Moment hierarchy for the mixed-spin (3/2, 1/2) Heisenberg model on the two-sublattice square-octagon lattice, J = (1, 1)

Spins 3/2 (A sites) and 1/2 (B sites) sit on the infinite square-octagon lattice (4.8²). Its 2D cell has eight sites (A1 to A4, B1 to B4), and B3(0,−1) is B3 shifted by (0,−1) cells. Each cell's twelve bonds form two symmetry classes:
class 1, J₁ = 1: A1–B3, A1–B4, A2–B1, A2–B2, A3–B1, A3–B2, A4–B3, A4–B4 (making squares)
class 2, J₂ = 1: A1–B1, A2–B3(0,−1), A3–B4(−1,0), A4–B2(1,1) (making dimers)
H = Σ J Sᵢ·Sⱼ counts each bond once, with ħ = 1. Bound the ground-state energy per site, e.

Bounds and proved ranges are rounded outwards (lower ends down, upper ends up). Gaps and percentages come from the printed numbers.

Let c₁, c₂ be the means of ⟨S·S⟩ over each class. Then e = c₁ + 0.5 c₂. Squares give a first bound. Their four-spin terms cancel by S×S = iS, and an unbonded pair is given its extreme S·S.
Let S be B1's spin, and L₁ the sum over A2, A3 and L₂ the spin of A1. For U = −5.5 S − 0.5 L₁ − 0.5 L₂ + iS×(L₁ + L₂) and V = 2.8 + S·(L₁ + L₂),
  0 ≤ U†·U + V² = 30.5275 + 20.1 S·L₁ + 20.1 S·L₂ + L₁² + 2L₁·L₂ + L₂².
On average S·L₁ = 2c₁, S·L₂ = c₂, L₁² ≤ 12, L₁·L₂ ≤ 4.5 and L₂² = 3.75, so 40.2 c₁ + 20.1 c₂ ≥ −55.2775.
Multiplying by 0.02488 gives e ≥ −1.37531 + R, with the remainder R = −0.00018 c₁ − 0.00009 c₂ (rounded away from zero). Since c₁ ≤ 3/4 and c₂ ≤ 3/4, R ≥ −0.00021. So e ≥ −1.3756.

Any state bounds e from above. These repeat a unit along the given cell vectors, perhaps with commuting or disjoint gates on top, so that interval arithmetic can evaluate them on the infinite lattice.
optimized unit | repeated by | e ≤
eight unentangled spins | (1,0) (0,1) | −1.125 + 10⁻⁶
eight spins with 12 commuting gates exp(−iθSᶻSᶻ), one a bond, in local axes | (1,0) (0,1) | −1.3276
one 8-site cluster | (1,0) (0,1) | −1.2944
one 8-site cluster joined by three 2-site gates | (1,0) (0,1) | −1.3473

The matrix ⟨P†Q⟩ over any list of operators is positive semidefinite in every state. A ground state averaged over symmetries keeps its energy, so entries can be equated under translations and 8 point operations, and many vanish or coincide by spin symmetries and time reversal. Optimizing over the remaining entries, or moments, is a semidefinite program, whose dual certificate is verified in interval arithmetic. Lists are centred on A1 and B1, with 1 included, and reach is the sum of an operator's sites' distances from the centre, in bonds. For example, with A1, B3, B1 as sites 0 to 2, the matrix's real part, summed over components, includes
P \ Q | S₀ | S₁ | S₂ | iS₀×S₁ | iS₀×S₂
S₀ | 15/4 | c₁ | c₂ | −c₁ | −c₂
S₁ | c₁ | 3/4 | ⟨S₁·S₂⟩ | c₁ | 0
S₂ | c₂ | ⟨S₁·S₂⟩ | 3/4 | 0 | c₂
iS₀×S₁ | −c₁ | c₁ | 0 | 15/8 − (1/2)c₁ | (15/4)⟨S₁·S₂⟩ − Re⟨(S₀·S₁)(S₀·S₂)⟩
iS₀×S₂ | −c₂ | 0 | c₂ | (15/4)⟨S₁·S₂⟩ − Re⟨(S₀·S₁)(S₀·S₂)⟩ | 15/8 − (1/2)c₂

rung | operators added (how many at each centre) | moments | e ≥ | relative gap to −1.3473 | uncertified c₁, c₂ | seconds
1 | Sᵢ to reach 1 (4+4) | 6 | −2.5156 | 87% | −1.68, −1.68 | <0.1
2 | Sᵢ to reach 6 (57+57) | 130 | −2.5156 | 87% | −1.68, −1.68 | <0.1
3 | Sᵢ·Sⱼ on bonds to reach 7 (33+33) | 225 | −1.5828 | 17% | −1.06, −1.06 | 0.1
4 | Sᵢ×Sⱼ on bonds to reach 7 (33+33) | 410 | −1.4306 | 6.2% | −0.96, −0.94 | 0.3
5 | rank-2 SᵢSⱼ on bonds to reach 7 (33+33) | 410 | −1.4306 | 6.2% | −0.96, −0.94 | 0.3
6 | products of spins two steps apart to reach 2 (24+24) | 750 | −1.3584 | 0.82% | −0.91, −0.90 | 0.5
7 | three-spin products to reach 4 (40+40) | 1372 | −1.3543 | 0.52% | −0.91, −0.89 | 2
8 | Sᵢ·Sⱼ on bonds to reach 11 (72+72); Sᵢ×Sⱼ on bonds to reach 13 (99+99); rank-2 SᵢSⱼ on bonds to reach 11 (72+72); products of spins two steps apart to reach 10 (300+300); three-spin products to reach 8 (112+112) | 6826 | −1.3530 | 0.42% | −0.91, −0.89 | 110
Rank 2 is the symmetric traceless part of the tensor product, and pairs two steps apart get all three products. Three-spin products live on connected triples, as Sᵢ(Sⱼ·Sₖ) and Sᵢ·(Sⱼ×Sₖ). The levels of a three-arm star require 2c₁ + c₂ ≥ −2.75, but rungs 1, 2, 3, 4 and 5 have −5.04, −5.04, −3.18, −2.86 and −2.86. Rung 6 has −2.72.

Starting from rung 7's −1.3543, each group of operators is either dropped or extended by one shell, and the extensions' gains were used to choose rung 8:
operators | e ≥ if dropped | next reach (how many) | moments | e ≥ if extended
Sᵢ | −1.3615 | 7 (76+76) | 1602 | −1.3543
Sᵢ·Sⱼ on bonds | −1.3546 | 9 (51+51) | 1476 | −1.3543
Sᵢ×Sⱼ on bonds | −1.3685 | 9 (51+51) | 1580 | −1.3542
rank-2 SᵢSⱼ on bonds | −1.3543 | 9 (51+51) | 1684 | −1.3543
products of spins two steps apart | −1.3566 | 4 (60+60) | 1699 | −1.3537
three-spin products | −1.3584 | 5 (52+52) | 1612 | −1.3542
Dropping Sᵢ×Sⱼ on bonds costs most, 0.0142 or 203% of that rung's gap. Of the extensions that were run, that of products of spins two steps apart gains most, 0.0006 or 8.6% of that rung's gap. Adding Sᵢ·Sⱼ on bonds gained 0.9328 at first, but only 0.0003 of that is lost by dropping them now.

Rung 8 raises the −1.3756 worked out above to −1.3530, with a separate certificate that isn't printed. So −1.3530 ≤ e ≤ −1.3473, which is 0.2223 to 0.2280 below the unentangled state's −1.125. Quantum Monte Carlo on 800 sites at temperature 1/20 gives an uncertified −1.3483 ± 0.0002. Minimizing and maximizing a mean under rung 7 and e ≤ −1.3473 bounds it too.
symmetry-averaged mean | rung 8, uncertified | best trial state | proved range
c₁ | −0.908 | −0.905 | −0.947 to −0.860
c₂ | −0.891 | −0.884 | −0.973 to −0.802
S·S on A1–A4 (2 steps) | 2.187 | not run | 2.075 to 2.235
S·S on A1–A2 (2 steps) | 2.108 | not run | 2.026 to 2.171
S·S on A1–B2 (3 steps) | −0.614 | not run | −0.721 to −0.492
S·S on A1–B2(1,0) (3 steps) | −0.601 | not run | −0.704 to −0.495
S·S on A1–A4(−1,0) (4 steps) | 2.047 | not run | not run

At other values of J₂, rung 7 and a state with commuting gates, its repeating unit and angles chosen afresh for each row, give these bounds, beside the rung's uncertified means:
J₂ | e ≥ | e ≤ | relative gap | c₁ | c₂ | S·S on A1–A4
0.25 | −1.0670 | −1.0358 | 3.0% | −0.99 | −0.61 | 2.25
0.5 | −1.1505 | −1.1232 | 2.4% | −0.97 | −0.72 | 2.23
0.75 | −1.2472 | −1.2210 | 2.1% | −0.94 | −0.82 | 2.21
1.25 | −1.4696 | −1.4418 | 1.9% | −0.88 | −0.95 | 2.16
1.5 | −1.5913 | −1.5621 | 1.9% | −0.84 | −1.00 | 2.14
2 | −1.8496 | −1.8172 | 1.8% | −0.78 | −1.06 | 2.08